Whole electrons as constraints: quartet VS as its bond stretches, (9e, 9o)

The bond length is set to r = 2.04, 3, 3.5 and 4.1 Å. At each point H is the Coulomb Hamiltonian of 9 electrons in the 9 active orbitals of a ⁴B₁ CASSCF/cc-pVDZ solution, with 15 inner orbitals (9 a₁, 3 b₁, 3 b₂) kept full. The orbitals are instead those of ⁴A₂ at 2.04 and 3 Å. This finite model is defined by its integrals in double precision, and its lower bounds say nothing about the continuum.

The active orbitals are rotated to diagonalize their Löwdin population on one side of the bond, A (V), assigned to A if that exceeds ½, and made natural within each side. At 4.1 Å, A has orbitals 1, 2, 3 and 4 of these (C2v labels), where outer means beyond the valence shells:
1 (a₁): V 4sσ
2 (a₁): V 3dσ
3 (a₁): V 3dδ
4 (a₂): V 3dδ
5 (b₁): S 3pπ
6 (a₁): σ on S; S 3p 58%, S 3s 38%
7 (b₂): S 3pπ
8 (b₁): outer S dπ
9 (b₂): outer S dπ

E(r) is H's lowest quartet eigenvalue, in millihartree (mEh) from −1340.499 hartree, and the stretching energy is E(4.1 Å) − E(2.04 Å). Do the density-matrix lower bounds share out fractions of an electron, and what does it buy to forbid that?

Energy bounds are rounded outwards (lower ones down, upper ones up). The gaps and percentages that follow come from the printed numbers.

⟨H⟩ is linear in the one- and two-electron density matrices (the moments), so its minimum under conditions that every state obeys is a lower bound, here certified in interval arithmetic. The minimizing moments are called the optimum. With annihilators a, occupations n = a†a and their total N, ⟨B†B⟩ ≥ 0 for any linear combination B of monomials aa (D), a†a† (Q) or a†a (G). For aaa (T1) or a†aa (T2), the three-electron terms cancel in ⟨B†B + BB†⟩ ≥ 0. T2′ is ⟨B†B + CC†⟩ ≥ 0, where C is of type a†aa and B adds single annihilators to it. The moments are averaged over the quartet (Ψ's below, too), and obey the sum rules ⟨S²⟩ = 15/4 and ⟨X(N − 9)⟩ = 0 for X = 1 or a†a.

A count K, meaning a sum of occupations with integer coefficients, has integer eigenvalues, so ⟨(K − j)(K − j − 1)⟩ ≥ 0 for every whole j. This cut is linear in the moments. It says that if ⟨K⟩ has the fractional part f, then K's variance is at least f(1 − f), where G only asks for 0.

Full CI gives a numerically exact trial state Ψ, and a stretching energy of 142.378 mEh. Each lower bound below is followed by its gap to the trial energy, as a share of that. N_A counts the active electrons on A, and is listed by its mean and variance (rounded and uncertified). A ! marks a variance that no state could have.
r | E ≤ | N_A in Ψ | E ≥ by DQG | its N_A | E ≥ by DQG+T1+T2′ | its N_A
2.04 Å | 0.24 | 4.517, 0.506 | −29.0 (21%) | 4.553, 0.407 | −5.24 (3.8%) | 4.532, 0.471
3 Å | 82.022 | 4.658, 0.453 | 63.68 (13%) | 4.673, 0.373 | 80.680 (0.94%) | 4.657, 0.435
3.5 Å | 105.229 | 4.026, 0.025 | 90.97 (10%) | 4.087, 0.033 ! | 104.617 (0.43%) | 4.058, 0.026 !
4.1 Å | 142.618 | 4.040, 0.038 | 124.24 (13%) | 4.162, 0.043 ! | 138.09 (3.2%) | 4.159, 0.035 !
So at 4.1 Å, DQG and DQG+T1+T2′ share the charge between the sides as no state or mixture of states could. (A's number of orbitals is 4 at 4.1 Å but 6 at 2.04 Å and 6 at 3 Å, which shifts N_A between rows by itself.)

At 4.1 Å, Ψ has the leading weights |111122100⟩ 0.951, |211121100⟩ 0.039, |111120201⟩ 0.0022, |111102120⟩ 0.0020 (digits are occupations), and the mean occupations 1.04, 1.00, 1.00, 1.00, 1.99, 1.95, 1.00, 0.01, 0.01. The DQG optimum has 1.06, 1.01, 1.05, 1.05, 1.53, 1.93, 1.35, 0.01, 0.01. A search over coefficients 0 and ±1 now adds, at first one at a time, cuts that are violated by over 0.001 (n with no arrow counts both spins). Each line describes the optimum under the cuts above it, only the first few are shown, and a sum marked ≈ was taken before rounding. From DQG, each line's cut is the best of up to six tried, except an opening one for N_A.

From DQG, where E ≥ 124.24:
K = N_A = n₁ + n₂ + n₃ + n₄ has the mean 1.059 + 1.007 + 1.047 + 1.048 ≈ 4.162 and, from its terms' variances and covariances, the variance 0.056 + 0.007 + 0.045 + 0.045 + 2(−0.010 + 0.009 − 0.008 − 0.004 + 0.003 − 0.045) ≈ 0.043, below 0.162×0.838 = 0.136 (in Ψ, 4.040 and 0.038). Imposing ⟨(K − 4)(K − 5)⟩ ≥ 0 gives E ≥ 129.09, with 26% of the gap closed.
K = n₅↓ + n₇↑ + n₈↓ + n₉↑ − n₈↑ − n₉↓ has the mean 1.500 and the variance 0.240, below 0.500×0.500 = 0.250 (in Ψ, 1.497 and 0.259). Imposing ⟨(K − 1)(K − 2)⟩ ≥ 0 gives E ≥ 129.36, with 28% of the gap closed so far.
K = n₁↑ + n₆↑ + n₈↑ + n₉↑ − n₈↓ has the mean 1.493 and the variance 0.239, below 0.493×0.507 = 0.250 (in Ψ, 1.499 and 0.255). Imposing ⟨(K − 1)(K − 2)⟩ ≥ 0 gives E ≥ 129.47, with 28% of the gap closed so far.

From DQG+T1+T2′, where E ≥ 138.09:
K = N_A = n₁ + n₂ + n₃ + n₄ has the mean 4.159 and the variance 0.035, below 0.159×0.841 = 0.134 (in Ψ, 4.040 and 0.038). Imposing ⟨(K − 4)(K − 5)⟩ ≥ 0 gives E ≥ 142.302, with 93% of the gap closed.

At 3 Å, the orbitals are 1 [σ on V, a₁], 2 [V 3dδ, a₁], 3 [V 3dδ, a₂], 4 [σ on V, a₁], 5 [outer π, b₁], 6 [outer π, b₂], 7 [S 3pπ, b₁], 8 [S 3pπ, b₂] and 9 [S 3pσ, a₁], with the first 6 on A. Ψ has the leading weights |111100221⟩ 0.352, |111110121⟩ 0.201, |111101211⟩ 0.201, |111111111⟩ 0.050, and the mean occupations 1.01, 1.00, 1.00, 0.99, 0.33, 0.33, 1.67, 1.67, 1.00. The DQG optimum has 1.05, 1.00, 1.00, 1.04, 0.29, 0.29, 1.51, 1.51, 1.30.

From DQG, where E ≥ 63.68:
K = n₁ + n₉ has the mean 1.047 + 1.303 ≈ 2.350 and, from its terms' variances and covariances, the variance 0.099 + 0.273 + 2(−0.097) ≈ 0.178, below 0.350×0.650 = 0.228 (in Ψ, 2.010 and 0.093). Imposing ⟨(K − 2)(K − 3)⟩ ≥ 0 gives E ≥ 63.79, with 0.6% of the gap closed.
K = n₄ + n₅ + n₆ + n₇ + n₈ − n₂ − n₃ has the mean 2.637 and the variance 0.214, below 0.637×0.363 = 0.231 (in Ψ, 2.990 and 0.093). Imposing ⟨(K − 2)(K − 3)⟩ ≥ 0 gains next to nothing.

The lower bounds after up to 106 such cuts each (at most 12 a round), with the share of each gap that the cut for N_A alone closes, and that all of them close (– if the search found none violated by over 0.001 at the start, or there was no gap):
r | DQG and cuts | N_A alone | all cuts | DQG+T1+T2′ and cuts | N_A alone | all cuts
2.04 Å | −28.6 (20%) | – | 1.4% | −5.24 (3.8%) | – | –
3 Å | 63.88 (13%) | – | 1.1% | 80.680 (0.94%) | – | –
3.5 Å | 93.66 (8.1%) | 7.5% (E ≥ 92.04) | 19% | 104.948 (0.20%) | 54% (E ≥ 104.948) | 54%
4.1 Å | 130.68 (8.4%) | 26% (E ≥ 129.09) | 35% | 142.302 (0.22%) | 93% (E ≥ 142.302) | 93%

At 4.1 Å, DQG with cuts (25 s, the whole search included) is still looser than DQG+T1+T2′ without (8.7 s). In this orbital space the stretching energy is at least 124.24 − 0.24 = 124 mEh by DQG, and at least 142.302 − 0.24 = 142.062 by DQG+T1+T2′ and cuts.